A bound from hypervirial identities for a quadratic-plus-quartic potential in two dimensions

(a) A particle in two dimensions has H = −∇² + V with V = r⁴ + 2r² (ħ²/2m = 1). E₀ is its lowest energy with angular momentum ℓ = 2. Bound E₀ from below using only the relations between the moments of an eigenstate.
(b) As in (a), with V = 4r⁴ + 2r².
(c) As in (a), with V = 9r⁴ + 2r².

Bounds are rounded outwards (lower ones down, upper ones up). Gaps and percentages come from the rounded numbers as printed.

(a) Writing ψ = r²e^(2iθ)f(r) makes f a radial function in 6 dimensions, with ∇²f = f″ + 5f′/r and weight r⁵.

In an eigenstate the commutator of H with rⁿ⁺¹ d/dr averages to zero. Eliminating f′² by the equation of motion leaves E⟨rⁿ⟩ = ⟨rⁿV + rⁿ⁺¹V′/(2n + 2)⟩ − (n(n − 4)(n + 4)/(4(n + 1)))⟨rⁿ⁻²⟩. A combination of these reads E⟨w⟩ = ⟨wU⟩, and if its weight w(r) is positive then E ≥ inf U.

Here
  n = 2: E⟨r²⟩ = ⟨5r⁶/3 + 8r⁴/3 + 2⟩
The weight w = r² gives wU = 5r⁶/3 + 8r⁴/3 + 2, and
  r²(U − 5) = 5r⁶/3 + 8r⁴/3 − 5r² + 2 = (r² − 3/5)²(5r²/3 + 14/3) + 8/25 ≥ 0
so E₀ ≥ 5.

Add
  n = 4: E⟨r⁴⟩ = ⟨7r⁸/5 + 12r⁶/5⟩
  n = 6: E⟨r⁶⟩ = ⟨9r¹⁰/7 + 16r⁸/7 − 30r⁴/7⟩
The weight w = r⁶ − 4r⁴ + 5r² = r²(r² − 2)² + r² gives wU = 9r¹⁰/7 − 116r⁸/35 − 19r⁶/15 + 190r⁴/21 + 10, and
  r²(r⁴ − 4r² + 5)(U − 7) = 9r¹⁰/7 − 116r⁸/35 − 124r⁶/15 + 778r⁴/21 − 35r² + 10 = (r² − 2/3)²[(9/7)r²(r² − 2)² + (124/35)(r² − 5/2)² + 37r²/28 + 5/14] + 39r⁶/140 + 163r⁴/630 ≥ 0
so E₀ ≥ 7.

Upper bound. The mean energy of any trial state is at least E₀. The state f = e^(−ar²/2) has ⟨rⁿ⁺²⟩/⟨rⁿ⟩ = (n + 6)/(2a), and kinetic energy 3a. So ⟨H⟩ = 3a + 12/a² + 6/a, which has a minimum near a = 2.33, and a = 5/2 gives E₀ ≤ 15/2 + 48/25 + 12/5 = 591/50 = 11.82.

So 7.00 ≤ E₀ ≤ 11.82, a gap of 41% of the height above the bottom of the well. Numerically (uncertified) E₀ ≈ 11.740. On the same scale the lower bounds 5.00 and 7.00 miss it by 57% and 40%, and the upper by 0.68%.

(b) Here
  n = 2: E⟨r²⟩ = ⟨20r⁶/3 + 8r⁴/3 + 2⟩
The weight w = r² gives wU = 20r⁶/3 + 8r⁴/3 + 2, and
  r²(U − 19/3) = 20r⁶/3 + 8r⁴/3 − 19r²/3 + 2 = (r² − 1/2)²(20r²/3 + 8) + 4r⁴/3 ≥ 0
so E₀ ≥ 19/3 > 6.33.

Add
  n = 4: E⟨r⁴⟩ = ⟨28r⁸/5 + 12r⁶/5⟩
  n = 6: E⟨r⁶⟩ = ⟨36r¹⁰/7 + 16r⁸/7 − 30r⁴/7⟩
The weight w = r⁶ − 5r⁴/2 + 2r² = r²(r² − 5/4)² + 7r²/16 gives wU = 36r¹⁰/7 − 82r⁸/7 + 22r⁶/3 + 22r⁴/21 + 4, and
  r²(2r⁴ − 5r² + 4)(U − 193/21) = 72r¹⁰/7 − 164r⁸/7 − 26r⁶/7 + 1009r⁴/21 − 772r²/21 + 8 = (r² − 1/2)²[(r² − 3/2)²(72r²/7 + 96/7) + 4(r² − 5/28)² + 541/588] + 1/42 ≥ 0
so E₀ ≥ 193/21 > 9.19.

Upper bound. The state f = e^(−ar²/2) has ⟨rⁿ⁺²⟩/⟨rⁿ⟩ = (n + 6)/(2a), and kinetic energy 3a. So ⟨H⟩ = 3a + 48/a² + 6/a, which has a minimum near a = 3.38, and a = 7/2 gives E₀ ≤ 21/2 + 192/49 + 12/7 = 1581/98 < 16.14.

So 9.19 ≤ E₀ ≤ 16.14, a gap of 43% of the height above the bottom of the well. Numerically (uncertified) E₀ ≈ 16.031. On the same scale the lower bounds 6.33 and 9.19 miss it by 61% and 43%, and the upper by 0.68%.

(c) Here
  n = 2: E⟨r²⟩ = ⟨15r⁶ + 8r⁴/3 + 2⟩
The weight w = r² gives wU = 15r⁶ + 8r⁴/3 + 2, and
  r²(U − 25/3) = 15r⁶ + 8r⁴/3 − 25r²/3 + 2 = 15r²(r² − 1/3)² + (25/2)(r² − 2/5)² + r⁴/6 ≥ 0
so E₀ ≥ 25/3 > 8.33.

Add
  n = 4: E⟨r⁴⟩ = ⟨63r⁸/5 + 12r⁶/5⟩
  n = 6: E⟨r⁶⟩ = ⟨81r¹⁰/7 + 16r⁸/7 − 30r⁴/7⟩
The weight w = r⁶ − 9r⁴/4 + 3r²/2 = r²(r² − 9/8)² + 15r²/64 gives wU = 81r¹⁰/7 − 3649r⁸/140 + 171r⁶/10 − 2r⁴/7 + 3, and
  r²(4r⁴ − 9r² + 6)(U − 11) = 324r¹⁰/7 − 3649r⁸/35 + 122r⁶/5 + 685r⁴/7 − 66r² + 12 = (r² − 2/5)²[(324/7)r²(r² − 1)² + (887/35)(r² − 5/3)² + 29r²/42 + 290/63] + 249r⁶/350 + 3162r⁴/875 ≥ 0
so E₀ ≥ 11.

Upper bound. The state f = e^(−ar²/2) has ⟨rⁿ⁺²⟩/⟨rⁿ⟩ = (n + 6)/(2a), and kinetic energy 3a. So ⟨H⟩ = 3a + 108/a² + 6/a, which has a minimum near a = 4.32, and a = 9/2 gives E₀ ≤ 27/2 + 16/3 + 4/3 = 121/6 < 20.17.

So 11.00 ≤ E₀ ≤ 20.17, a gap of 46% of the height above the bottom of the well. Numerically (uncertified) E₀ ≈ 20.010. On the same scale the lower bounds 8.33 and 11.00 miss it by 58% and 45%, and the upper by 0.80%.